Confining the equilibrium size of ¹Σ⁺ in two electrons on charges 1, 1, 1/2 and 1 (line)

Two electrons move in the continuum around fixed point charges: X(1), X(2), X(3) and X(4) lie on a line in that order, with spacing R. In atomic units Ĥ = h₁ + h₂ + 1/r₁₂ + C/R, with h = −∇²/2 − 1/r_X(1) − 1/r_X(2) − (1/2)/r_X(3) − 1/r_X(4). Here C/R is the centres' exact repulsion, so C is 2·(1/2)/1 + 1/1 + (1/2)/2 + 1/2 + 1/3 ≈ 3.083. The point group is C∞v, of whose rotations about the z axis only multiples of 45° are used to sort the states. E(R) is the lowest level in ¹Σ⁺ (totally symmetric). Where is its minimum, with the shape held fixed?

Bounds are rounded outwards (lower ones down, upper ones up), C is rounded down in the bound for small R, and each chord's constant term comes from its rounded slope. Gaps and percentages come from the printed numbers, and the gaps are rounded up.

At each size, h is replaced by certified lower bounds on its levels, and 1/r₁₂ by the smaller (Q r₁₂ Q)⁻¹ on a set Q of orbital pairs. That is Bazley's lower bound on E, and it also gives a ρ below the next level. A normalized ψ of K correlated Gaussians gives the upper bound λ, with residual r = (Ĥ − λ)ψ. For a shift c that makes Ĥ + c positive, (Ĥ − E)(Ĥ − ρ)/(Ĥ + c) ≥ 0. This weighted form of Temple's inequality puts E within the gap μ(ρ + c)/(ρ − λ) of λ, for a certified μ ≥ ⟨r|(Ĥ + c)⁻¹|r⟩, rounded up far enough to cover the rounding of λ. An uncertified scan with a small basis locates the well and guides the choice of sizes. At R = 1.93, where ρ = −0.842 and c = 3.503:

K | λ | weighted gap
8 | −0.969 | 0.0622·2.661/0.127 ≤ 1.304
16 | −0.995 | 0.0194·2.661/0.153 ≤ 0.338
32 | −1.0023 | 0.00528·2.661/0.1603 ≤ 0.0877
64 | −1.0042 | 0.000928·2.661/0.1622 ≤ 0.0153
128 | −1.00455 | 9.61×10⁻⁵·2.661/0.16255 ≤ 0.00158
256 | −1.004586 | 9.16×10⁻⁶·2.661/0.162586 ≤ 0.000150

The well's lowest upper bound is U = −1.004586, at R = 1.93. Other sizes, each with its own c, can do with fewer Gaussians where they lie well above that:

R | Bazley | ρ | K | λ | weighted gap | best lower bound L | seconds
0.9 | −0.7124 | −0.046 | 16 | −0.6737 | 0.0159·3.629/0.6277 ≤ 0.0920 | −0.7124 | 4.9
1.52 | −1.0033 | −0.720 | 128 | −0.984207 | 8.41×10⁻⁵·2.752/0.264207 ≤ 0.000876 | −0.985083 | 11
1.78 | −1.0163 | −0.813 | 256 | −1.002578 | 8.51×10⁻⁶·2.555/0.189578 ≤ 0.000115 | −1.002693 | 33
1.87 | −1.0171 | −0.836 | 256 | −1.004292 | 8.60×10⁻⁶·2.616/0.168292 ≤ 0.000134 | −1.004426 | 38
1.93 | −1.0137 | −0.842 | 256 | −1.004586 | 9.16×10⁻⁶·2.661/0.162586 ≤ 0.000150 | −1.004736 | 34
1.99 | −1.0130 | −0.853 | 256 | −1.004342 | 9.54×10⁻⁶·2.498/0.151342 ≤ 0.000158 | −1.004500 | 39
2.06 | −1.0114 | −0.865 | 256 | −1.003510 | 8.91×10⁻⁶·2.539/0.138510 ≤ 0.000164 | −1.003674 | 38
2.25 | −1.0063 | −0.890 | 256 | −0.999235 | 1.13×10⁻⁵·2.44/0.109235 ≤ 0.000253 | −0.999488 | 30
2.7 | −0.9896 | −0.915 | 256 | −0.985381 | 9.54×10⁻⁶·2.444/0.070381 ≤ 0.000332 | −0.985713 | 35
3.6 | −0.9770 | −0.916 | 128 | −0.96746 | 5.97×10⁻⁵·2.528/0.05146 ≤ 0.00294 | −0.97040 | 12
4.7 | −0.9615 | −0.910 | 16 | −0.9571 | 0.00625·2.654/0.0471 ≤ 0.3522 | −0.9615 | 6.5
5 | −0.9612 | −0.913 | 256 | −0.9600757 | 1.31×10⁻⁶·2.691/0.0470757 ≤ 0.0000749 | −0.9601506 | 30
5.4 | −0.9618 | −0.917 | 16 | −0.9579 | 0.00448·2.733/0.0409 ≤ 0.2994 | −0.9618 | 5.6
7 | −0.9663 | −0.933 | 8 | −0.9615 | 0.00651·2.827/0.0285 ≤ 0.6458 | −0.9663 | 10

Scaling lengths by R turns R²Ĥ into a kinetic energy plus R times a fixed potential, so R²E is concave and lies above its chords. Between sizes a and b, R²(E − U) is therefore at least its own chord less |U|(R − a)(b − R). Give each size with L > U the reach w = R√((L − U)/|U|), rounded down. By Cauchy–Schwarz, E stays above U between two sizes whose reaches add up to more than the step between them:

R | L − U | w | w + next w, against the step
0.9 | 0.292186 | 0.485 | 0.696 > 0.62
1.52 | 0.019503 | 0.211 | 0.2882 > 0.26
1.78 | 0.001893 | 0.0772 | 0.1007 > 0.09
1.87 | 0.000160 | 0.0235 | —
1.93 | −0.000150 | no reach | —
1.99 | 0.000086 | 0.0184 | 0.0804 > 0.07
2.06 | 0.000912 | 0.062 | 0.222 > 0.19
2.25 | 0.005098 | 0.16 | 0.53 > 0.45
2.7 | 0.018873 | 0.37 | 1.034 > 0.9
3.6 | 0.034186 | 0.664 | 1.637 > 1.1
4.7 | 0.043086 | 0.973 | 2.023 > 0.3
5 | 0.0444354 | 1.05 | 2.16 > 0.4
5.4 | 0.042786 | 1.11 | 2.47 > 1.6
7 | 0.038286 | 1.36 | —

For small R, uniting the centres and dropping the electrons' repulsion (1s², charge 7/2) gives E ≥ −12.25 + 3.0833/R, which is at least 3.16 up to R = 0.2. Its reach there is 0.407, and 0.892 > 0.7 joins it to R = 0.9. Over R ≤ 7, then, E is lowest between R = 1.87 and 1.99 (±3.1%), which proves a local minimum. The chords there, rounded down to R²E ≥ 3.661064 − 3.836065R and 3.828827 − 3.922989R, keep E above −1.00486 and −1.00487, so that minimum is in [−1.00487, −1.004586]. E is at least −0.9601506 at R = 5 and down to −0.9615 or less at 7, so a barrier separates the well from the latter size. Scaling a trial function of kinetic energy T from its own size a gives E(R) ≤ T(a/R)² + (λ − T)(a/R). That is weakest between R = 5.4 and 7, where T = 0.9701 and 0.9949, and keeps E below −0.942 all the way. So the barrier is between 0.0444354 and 0.06287 high. The minimum is between 0.004586 and 0.00487 below separated centres with one 1s electron on a charge 1 and one 1s electron on another charge 1 (−1/2 − 1/2 = −1), a depth known to ±3.0%. Other ways of breaking up, or of changing shape, may lie lower. Bazley's bounds alone first exceed U at R = 1.52 and 2.7, going outwards.